First hole band in a continuum model of WSe₂/WS₂ at 2°

Take a moiré period of 6.3 nm and a mass of 0.43 mₑ, rounded so that a wave p = (h, j), in reciprocal vectors 60° apart, costs 118|p|² = 118(h² + hj + j²) meV. Summing over g = (1, 0), (−1, 1), (0, −1), and with illustrative couplings, one valley's holes see −42 Σ cos(g·r + 45°). K is (1/3, 1/3). With bands E₁(k) ≤ E₂(k) ≤ …, bound the first one's width W and the gap Δ = min E₂ − max E₁.

Bounds not marked as approximate are rounded outwards (lower ones down, upper ones up), scaled squared distances up and margins down. Percentages and bounds on W and Δ come from the printed numbers.

The potential is at least −89.1, so H ≥ 118|p|² − 89.1. Using that on the waves beyond a cutoff, in the Schur complement, gives a lower matrix to set against Ritz's. At Γ and ±K, combine each wave with its turns by 120°, which takes (1, 0) to (−1, 1), and by 240°, weighted by 1, ωᵐ and ω²ᵐ, with ω = exp(2πi/3). H conserves this rotation index m, and the waves with |p|² ≤ 1/3 give these small matrices:

k | m | diagonal entry | lowest level ≤ | with more waves
Γ | 0 | 0 | 0 | [−17.5, −17.4]
Γ | 1 | – | – | [93.6, 93.7]
Γ | 2 | – | – | [93.6, 93.7]
K | 0 | 118/3 − 42 cos 45° ≈ 9.63 | 9.7 | [0.6, 0.7]
K | 1 | 118/3 − 42 cos 165° ≈ 79.902 | 80.0 | [60.5, 60.6]
K | 2 | 118/3 − 42 cos 285° ≈ 28.46 | 28.5 | [24.6, 24.7]

Time reversal gives −K the levels of K, with m = 1 and 2 exchanged. In the whole zone |k| ≤ 1/√3, and one lower matrix serves for all levels below 79 if the omitted waves lie higher:

waves | omitted waves at least | upper − lower for E₁ and E₂ at the corners
13 | 118(√4 − 1/√3)² − 89.1 ≈ 150 | up to about 6.7
19 | 118(√7 − 1/√3)² − 89.1 ≈ 416 | up to about 0.077
37 | 118(√12 − 1/√3)² − 89.1 ≈ 894 | up to about 0.00014

The symmetry k → −k, the rotations and a mirror with complex conjugation leave 1/12 of the zone, a triangle with corners Γ = (0, 0), M = (1/2, 0) and K = (1/3, 1/3). Cut it into cells, and let μ ≤ E₁ be the lower matrix's least eigenvalue. For any point c, μ − 118|k − c|² is concave in k, so its least value at the corners bounds the whole cell. With rounded entries, four triangles give E₁ ≥ −17.8:

corners | μ there | c | 118 × squared distance to c | least difference
Γ, (1/4, 0), (1/12, 1/12) | −17.5, −12.0, −15.6 | (0.03, 0) | 0.2, 5.8, 1.7 | −17.8
(1/12, 1/12), (1/4, 0), (1/6, 1/6) | −15.6, −12.0, −10.2 | (1/12, 1/12) | 0, 2.5, 2.5 | −15.6
(1/6, 1/6), M, K | −10.2, −2.6, 0.6 | (0.2, 0.15) | 0.1, 8.0, 9.0 | −10.6
(1/4, 0), M, (1/6, 1/6) | −12.0, −2.6, −10.2 | (0.24, 0.02) | 0.1, 7.5, 2.0 | −12.2

From above, freeze each cell's lowest state at its centre. Its energy is convex in k, so the corners prove E₁ ≤ 6.0, as the worst cell keeps the better bound that the same test gave on a larger cell, from which it was cut:

corners | frozen state's energy there | bound kept from a larger cell
Γ, (1/4, 0), (1/6, 1/6) | −16.5, −11.5, −9.4 | –
(1/6, 1/6), (1/3, 1/12), K | −8.0, −5.0, 7.5 | 6.0 on (1/6, 1/6), M, K
(1/4, 0), M, (1/6, 1/6) | −11.1, 3.3, −9.2 | –
(1/3, 1/12), M, K | −3.4, −1.0, 5.0 | –

E₂ is bounded from below like E₁, after adding to the lower matrix a large multiple of the projector on the centre's lowest state, which has rank one. Conversely, E₁ ≤ −17.49207 at Γ, E₁ ≥ 0.63414 at K and E₂ ≤ 24.60578 at K, so Δ ≤ 23.97164 and W ≥ 18.12621. The slack is the distance to that, as a share of it. Now bisect the worst cell repeatedly, each half keeping its parent's bound if that is better. Here the corner values and distances aren't rounded.

triangles, at most | min E₁ ≥ | max E₁ ≤ | min E₂ ≥ | W ≤ | slack | time
4 | −17.7 | 6.0 | 20.6 | 23.7 | 31% | 0.1 s
16 | −17.50 | 0.93 | 24.41 | 18.43 | 1.7% | 0.4 s
64 | −17.49210 | 0.63426 | 24.60575 | 18.12636 | 0.00083% | 1.3 s

So 18.12621 ≤ W ≤ 18.12636 and 23.97149 ≤ Δ ≤ 23.97164 meV. The band is isolated, with Δ/W ≥ 1.3, and has m = 0, 0 and 0 at Γ, K and −K.

As the amplitude varies from its 42 meV, these are the lowest state's m and the least margin by which it lies below the next:

amplitude | Γ | K | −K
2 | 0, by 116 | 0, by 0.91 | 0, by 0.91
6 | 0, by 112 | 0, by 2.8 | 0, by 2.8
20 | 0, by 102 | 0, by 10 | 0, by 10
60 | 0, by 95 | 0, by 36 | 0, by 36